The mixture A₁₀B₆ in a two-dimensional trap, with Gaussian forces

Ten bosons A of mass 3 and six bosons B of mass 1 move in ℝ², each with p²/2m + ½mx² (ħ = ω = 1). A pair at distance r has V = 0.2 exp(−r²) for AA, V = −0.8 exp(−r²) for AB and V = 0.2 exp(−r²) for BB. E is the ground-state energy.

Bounds, including those on the pairs' levels, are rounded outwards (lower ones down, upper ones up). The gap and percentages come from the printed numbers.

The total mass is 30 + 6 = 36. Post's identity makes H − 1 a sum of pair terms ½wp² + ½kr² + V, with k = mm′/36 and w = (m + m′)²/(36mm′). Bazley's projection certifies their levels.
pair | number | k | w | √(wk) | first order | level ≥
AA | 45 | 1/4 | 1/9 | 0.1667 | 0.1667 + 0.1200 | 0.2783
AB | 60 | 1/12 | 4/27 | 0.1111 | 0.1111 − 0.3429 | −0.3718
BB | 15 | 1/36 | 1/9 | 0.05556 | 0.0556 + 0.0667 | 0.1012
So E ≥ 1 + 45 × 0.2783 − 60 × 0.3718 + 15 × 0.1012 = −7.2665.

The internal kinetic energy of A₁₀ and B₆ can be reshared, since any normalized mix of pᵢ − P/N, pⱼ − P′/N′ and two species' relative momentum is conjugate to r, with P and P′ their total momenta. A share s from N bosons of total mass M gives like pairs w = 4s/M, and n unlike pairs √w = Σ√(s(N − 1)²/Mn) + √((M + M′)²/36MM′n). A gives 0.166 (was 5/6) to AA and 0.834 (was 1/6) to AB; B gives 0.977 (was 5/6) to AB and 0.023 (was 1/6) to BB (0.50 s to optimize).
pair | w, rounded down | √(wk) | first order | level ≥
AA | 0.166 × 2/15 ≥ 0.022133 | 0.07439 | 0.0744 + 0.1541 | 0.2165
AB | [√(0.834 × 9/200) + √(0.977 × 5/72) + √(1/300)]² ≥ 0.26207 | 0.1478 | 0.1478 − 0.2885 | −0.2611
BB | 0.023 × 2/3 ≥ 0.015333 | 0.02064 | 0.0206 + 0.1147 | 0.0727
Now E ≥ 1 + 45 × 0.2165 − 60 × 0.2611 + 15 × 0.0727 = −3.8330.

From above take exp(−½Σar²), with a = 0.24 for AA, 0.24 for AB and 0.019 for BB. A pair has ⟨r²⟩ = R and ⟨exp(−r²)⟩ = (1 + R)^(−1), where R is its resistance in a network of conductances a. Modes within A have stiffness 10 × 0.24 + 6 × 0.24 = 3.84 and within B have stiffness 10 × 0.24 + 6 × 0.019 = 2.514. Energies are rounded up.
pair | R | (1/2)a(1/m + 1/m′) | (1/2)kR | ⟨V⟩ | all such pairs
AA | 2/3.84 ≈ 0.52083 | 0.0800 | 0.0652 | 0.1316 | 12.4560
AB | (9/10)/3.84 + (5/6)/2.514 + 1/14.40 ≈ 0.6353 | 0.1600 | 0.0265 | −0.4892 | −18.1620
BB | 2/2.514 ≈ 0.7955 | 0.0190 | 0.0111 | 0.1114 | 2.1225
With the centre of mass, E ≤ −2.5835.

So −3.8330 ≤ E ≤ −2.5835. The gap 1.2495 is 3.4% of the trial state's Σ|⟨V⟩| = 36.9, and resharing closed 73% of Post's. Gaussians of the unrounded widths overshoot the reshared levels by totals of 0.0696 for AA, 0.2795 for AB and 0.8916 for BB, leaving 0.0088 for the trial state's extra kinetic energy and rounding. Attraction wins, as E is below the free 16. Without the trap this state has internal energy −8.274 or less, so some of the atoms bind by themselves.

Changing only AB gives:
V for AB | A's share to AB | Post | reshared | upper
0.8 exp(−r²) | 0.22 | 31.979 | 32.003 | 36.175
−0.4 exp(−r²) | 0.627 | 8.831 | 10.195 | 11.045
−1.6 exp(−r²) | 0.96 | −43.525 | −36.067 | −34.486